Barta bounds for the 1sσ level of an electron and the charges 3 and −2 at R = 1.5

An electron in ℝ³ has H = −½Δ − 3/r_A + 2/r_B in atomic units, with A and B fixed 1.5 apart. With ξ = (r_A+r_B)/1.5 and η = (r_B−r_A)/1.5, 1sσ is f(ξ)g(η), where f has no node and g has no node. We enclose its energy E without any integral.

Bounds are rounded outwards (lower ones down, upper ones up). Gaps come from the printed bounds.

For E = −(8/9)p², 2r_Ar_B(H−E) acts on fg as the sum of
X = −(ξ²−1)∂² − 2ξ∂ + p²(ξ²−1) − 1.5ξ and Y = −(1−η²)∂² + 2η∂ + p²(1−η²) − 7.5η.
X's lowest eigenvalue α and Y's lowest β grow with p and cancel at 1sσ, so α + β ≥ 0 at some p proves E ≥ −(8/9)p². By Barta's inequality they lie within the ranges of Xf/f and Yg/g for positive trial functions.

From below, take p = 1.899, t = (ξ−1)/(ξ+1) in [0,1), and f = (ξ+1)^(−0.605) e^(−1.899ξ)h(t). Then Xf/f has the term (3.798×0.395 − 1.5)ξ ≥ 0.00021, and the rest is 2.9028 − 0.3660t − [t(1−t)²h″ + (1 − 10.806t + 2.21t²)h′]/h. Put h = exp(∫v dt) with v = 0.043. That makes the rest
2.8598 + 0.0968t − 0.0913t² − 0.0018t³,
whose turning and end values are 2.8598 at t = 0, 2.8852 at 0.52 and 2.8634 at 1. Adding the ξ term's 0.00021, α ≥ 2.860.
Put g = exp(∫v dη) with v = 2.604 − 0.387η + 0.107η². Then Yg/g = 3.6062 − 7.5η − 3.6062η² − (1−η²)(6.3938 − 1.8015η + 0.7070η² − 0.0828η³ + 0.0114η⁴) + 2η(2.604 − 0.387η + 0.107η²)
= −2.7876 − 0.4905η + 1.3066η² − 1.5047η³ + 0.6956η⁴ − 0.0828η⁵ + 0.0114η⁶,
whose turning and end values are 1.3040 at η = −1, −2.8541 at 0.40, −2.8522 at 0.64, −2.8541 at 0.89 and −2.8520 at 1. So β ≥ −2.855, α + β ≥ 0.005, and E ≥ −(8/9)(1.899)² ≥ −3.206. Here and below, coefficients are shown rounded, but each step and value uses the exact ones.

From above, take p = 1.87, and f = (ξ+1)^(−0.6) e^(−1.87ξ)h(t). Then Xf/f has the term (3.74×0.4 − 1.5)ξ ≤ −0.004, and the rest is 2.844 − 0.36t − [t(1−t)²h″ + (1 − 10.68t + 2.2t²)h′]/h. Put h = exp(∫v dt) with v = 0.04. That makes the rest
2.804 + 0.066t − 0.085t² − 0.002t³,
whose turning and end values are 2.804 at t = 0, 2.817 at 0.38 and 2.783 at 1. Adding the ξ term's −0.004, α ≤ 2.82.
Put g = exp(∫v dη) with v = 3.1 − 1.41η + 0.65η². Then Yg/g = 3.497 − 7.5η − 3.497η² − (1−η²)(8.2 − 7.442η + 6.018η² − 1.833η³ + 0.423η⁴) + 2η(3.1 − 1.41η + 0.65η²)
= −4.703 + 6.142η − 4.135η² − 4.309η³ + 5.596η⁴ − 1.833η⁵ + 0.423η⁶,
whose turning and end values are −2.820 at η = −1, −8.059 at −0.61, −2.822 at 0.68, −2.853 at 0.89 and −2.820 at 1. So β ≤ −2.82, α + β ≤ 0, and E ≤ −(8/9)(1.87)² ≤ −3.108.

At p = 1.899, α's floor 2.860 becomes 2.53 without the coefficient 0.043. At p = 1.899, β's floor −2.855 becomes −8.06 without the coefficient 2.604, −3.72 without the coefficient −0.387 and −3.07 without the coefficient 0.107.

Tuning p and the polynomials in the two exponents, of the listed degrees in t and η, gives these bounds on E. It starts from a fit to the finite-difference results below. The slack is how far the floors lie under α and β at the true p.
degrees | lower | upper | gap/(−E) | slack under α, β | time
0, 0 | −17.6 | none | – | 0.3, 5 | 3 ms
0, 1 | −3.62 | −0.49 | 98% | 0.3, 0.08 | 30 ms
1, 2 | −3.22 | −2.80 | 13% | 0.007, 0.01 | 50 ms
1, 3 | −3.200 | −3.124 | 2.4% | 0.007, 0.003 | 60 ms
2, 4 | −3.191 | −3.177 | 0.44% | 0.0001, 0.0009 | 60 ms
3, 6 | −3.1894 | −3.1883 | 0.034% | 6×10⁻⁶, 0.0003 | 0.1 s
4, 8 | −3.18918 | −3.18901 | 0.0053% | <10⁻⁶, 5×10⁻⁵ | 0.2 s

Finite differences, uncertified, give E ≈ −3.18914 and α = −β ≈ 2.857. At degree 3, the best Yg/g touches its floor at 0.39 (weight 0.20) and 0.89 (weight 0.80), the weights being the Lagrange multipliers of the search for the highest floor. As a distribution these have ⟨η⟩ = 0.79 and ⟨η²⟩ = 0.66, against the true 0.79 and 0.67.